Electrons at fillings 1/5, 2/5 and 3/5 of graphene's N = 2 Landau level, with Yukawa repulsion

Spin-polarized electrons on the infinite plane are confined to graphene's N = 2 Landau level, with ν particles per flux quantum. Lengths are in magnetic lengths ℓ, and energies in e²/ℓ. The pair potential is v(r) = exp(−r)/r, with transform v̂(k) = 2π/√(k² + 1). The level's form factor is F = 1 − (3/4)x + (1/16)x², with x = k². We bound ε, the least interaction energy per particle less the uniform mean field, in this projected model.

Bounds are rounded outwards: lower ones and their terms down, and upper ones (the trial states' energies) up. Gaps and percentages come from the printed numbers.

The guiding centres Rⱼ have a structure factor s = ⟨|Σⱼ exp(ik·Rⱼ)|²⟩/N ≥ 0, averaged over angles and without the mean density's peak. Write x = k² and [f] = ∫s f exp(−x/2) dx. A particle has on average aₘ = 2ν − 2(−1)ᵐ + [Lₘ] ≥ 0 partners of relative angular momentum m, with Laguerre's Lₘ(x). The statistics make aₘ = 0 for even m. Pairs of holes can't be negative in number either, so aₘ ≥ 8 − 4/ν for odd m. With U = (1 − (3/4)x + (1/16)x²)² v̂/(4π), ε = ε₀ + [U]/2, where ε₀ = −½∫U exp(−x/2) dx = −0.14864, rounded down. Since s ≥ 0, any W ≤ U has [W] ≤ [U]. A certificate is a W whose moment the constraints bound from below. Interval arithmetic proves each inequality for all x > 0.

Those are the pair constraints. For three-fermion operators O, ⟨O†O + OO†⟩ ≥ 0 gives matrix conditions on the same unknowns. T2 is for a pair with odd m and a hole with angular momentum j about it, up to some m + j. Its diagonal is aₘ/4 + [ψ] ≥ 1, where ψ = 2(i!/(i + l)!) xˡ Lᵢ⁽ˡ⁾(x)² exp(−x/2), i = min(m, j) and l = |m − j|. T1 is for three particles, up to some total angular momentum, and starts with 3a₁ + a₃ ≥ 16 − 16/(3ν).

ν = 1/5.
W = 0.1009L₀ + 0.0241L₁ + 0.0576L₂ + 0.0467L₃ + 0.0239L₄ + 0.0045L₅ = 0.2577 − 0.3975x + 0.3861x²/2 − 0.1873x³/6 + 0.0464x⁴/24 − 0.0045x⁵/120 ≤ U

x | 0.5 | 1 | 1.5 | 2 | 4 | 5.7 | 10 | 13.8
U | 0.1675 | 0.0345 | 0.0001 | 0.0180 | 0.2236 | 0.2991 | 0.0094 | 0.8468
W | 0.1034 | 0.0239 | −0.00004 | 0.0149 | 0.2152 | 0.2982 | −0.0456 | 0.8456

So [W] = 0.2142 − 0.5154ν + 0.0241a₁ + 0.0467a₃ + 0.0045a₅, and ε ≥ −0.14864 + 0.05556 = −0.09308.

ν = 2/5.
W = 0.0609L₀ + 0.0399L₂ + 0.0342L₃ + 0.0171L₄ + 0.0018L₅ = 0.1539 − 0.2598x + 0.2631x²/2 − 0.1206x³/6 + 0.0261x⁴/24 − 0.0018x⁵/120 ≤ U

x | 0.5 | 1 | 1.8 | 4 | 7.8 | 10 | 18.7
U | 0.1675 | 0.0345 | 0.0065 | 0.2236 | 0.1849 | 0.0094 | 8.785
W | 0.0544 | 0.0066 | 0.0064 | 0.1961 | 0.1848 | −0.0141 | 8.542

So [W] = 0.1638 − 0.3078ν + 0.0342a₃ + 0.0018a₅, and ε ≥ −0.14864 + 0.02034 = −0.12830.

ν = 3/5. Use the same certificate.

So [W] = 0.02712 + 0.0342(a₃ − 4/3) + 0.0018(a₅ − 4/3), and ε ≥ −0.14864 + 0.01356 = −0.13508.

Upper bounds come from Hartree–Fock states. Uniform occupation gives νε₀, and each density wave adds its direct energy less its exchange. Laughlin's 1/p state has aₘ = 0 for m < p, so its energy is at most the largest that the constraints then allow. One crystal with nearly the same aₘ as another is left out.

State | ν = 1/5 | ν = 2/5 | ν = 3/5
uniform occupation | −0.0297 | −0.0594 | −0.0891
stripes | −0.0672 (period 5.3) | −0.0970 (period 5.5) | −0.1142 (period 5.5)
triangular Wigner crystal | −0.0789 | −0.0775 | −0.1012 (of holes)
triangular crystal of 2-particle bubbles | −0.0612 | −0.1002 | −0.1163 (of holes)
Laughlin fluid | −0.0588 (1/5) | – | –
triangular crystal of 3-particle bubbles | – | −0.0937 | −0.1120 (of holes)
triangular crystal of 4-particle bubbles | – | −0.0806 | −0.1033 (of holes)
domains of Laughlin's 1/3 and 2/3 | – | −0.0259 | −0.0668

Optimized lower bounds follow, first from the pair constraints up to a given m, and last with one group of them left out.

Constraints | ν = 1/5 | ν = 2/5 | ν = 3/5 | Time
s ≥ 0 alone | −0.1487 | −0.1487 | −0.1487 | –
m ≤ 1 | −0.1487 | −0.1487 | −0.1487 | 0.03 s
m ≤ 3 | −0.1269 | −0.1428 | −0.1447 | 0.04 s
m ≤ 5 | −0.0929 | −0.1281 | −0.1350 | 0.08 s
m ≤ 7 | −0.0909 | −0.1267 | −0.1340 | 0.07 s
m ≤ 11 | −0.0909 | −0.1264 | −0.1339 | 0.07 s
m ≤ 15 | −0.0907 | −0.1262 | −0.1337 | 0.1 s
m ≤ 19 | −0.0905 | −0.1260 | −0.1336 | 0.1 s
pairs and T1 to 15 | −0.0905 | −0.1249 | −0.1328 | 0.3 s
pairs and T2 to 4 | −0.0905 | −0.1260 | −0.1336 | 0.2 s
pairs and T2 to 10 | −0.0901 | −0.1207 | −0.1300 | 0.5 s
pairs and T1 to 15 and T2 to 16 | −0.0888 | −0.1180 | −0.1283 | 2.1 s
m ≤ 19 without the statistics' zeros | −0.0907 | −0.1280 | −0.1349 | –
m ≤ 19 without aₘ ≥ 0 | −0.1464 | −0.1470 | −0.1336 | –
m ≤ 19 without hole pairs | – | – | −0.1475 | –

With gaps relative to the best trial state's gain over uniform occupation:
At ν = 1/5, −0.0888 ≤ ε ≤ −0.0789 (20%); T1 and T2 close 15% of the gap that pairs leave.
At ν = 2/5, −0.1180 ≤ ε ≤ −0.1002 (44%); T1 and T2 close 31% of the gap that pairs leave.
At ν = 3/5, −0.1283 ≤ ε ≤ −0.1163 (44%); T1 and T2 close 31% of the gap that pairs leave.

The first amplitudes at the relaxations' optima are uncertified, and 0 means under 0.0005.

m | 1 | 3 | 5 | 7
pseudopotential Vₘ | 0.0710 | 0.0740 | 0.0192 | 0.00626
ν = 1/5: aₘ with pair constraints | 0 | 0 | 0 | 0.83
with T1 and T2 | 0 | 0 | 0.06 | 2.08
in the best trial state | 0.01 | 0.17 | 0.70 | 1.39
ν = 2/5: aₘ with pair constraints | 1.19 | 0 | 1.36 | 5.02
with T1 and T2 | 1.23 | 0.09 | 2.62 | 1.39
in the best trial state | 1.14 | 0.85 | 1.69 | 2.06
ν = 3/5: aₘ with pair constraints | 2.12 | 1.33 | 2.24 | 4.68
with T1 and T2 | 2.15 | 1.39 | 3.08 | 2.26
in the best trial state | 2.09 | 1.90 | 2.46 | 2.71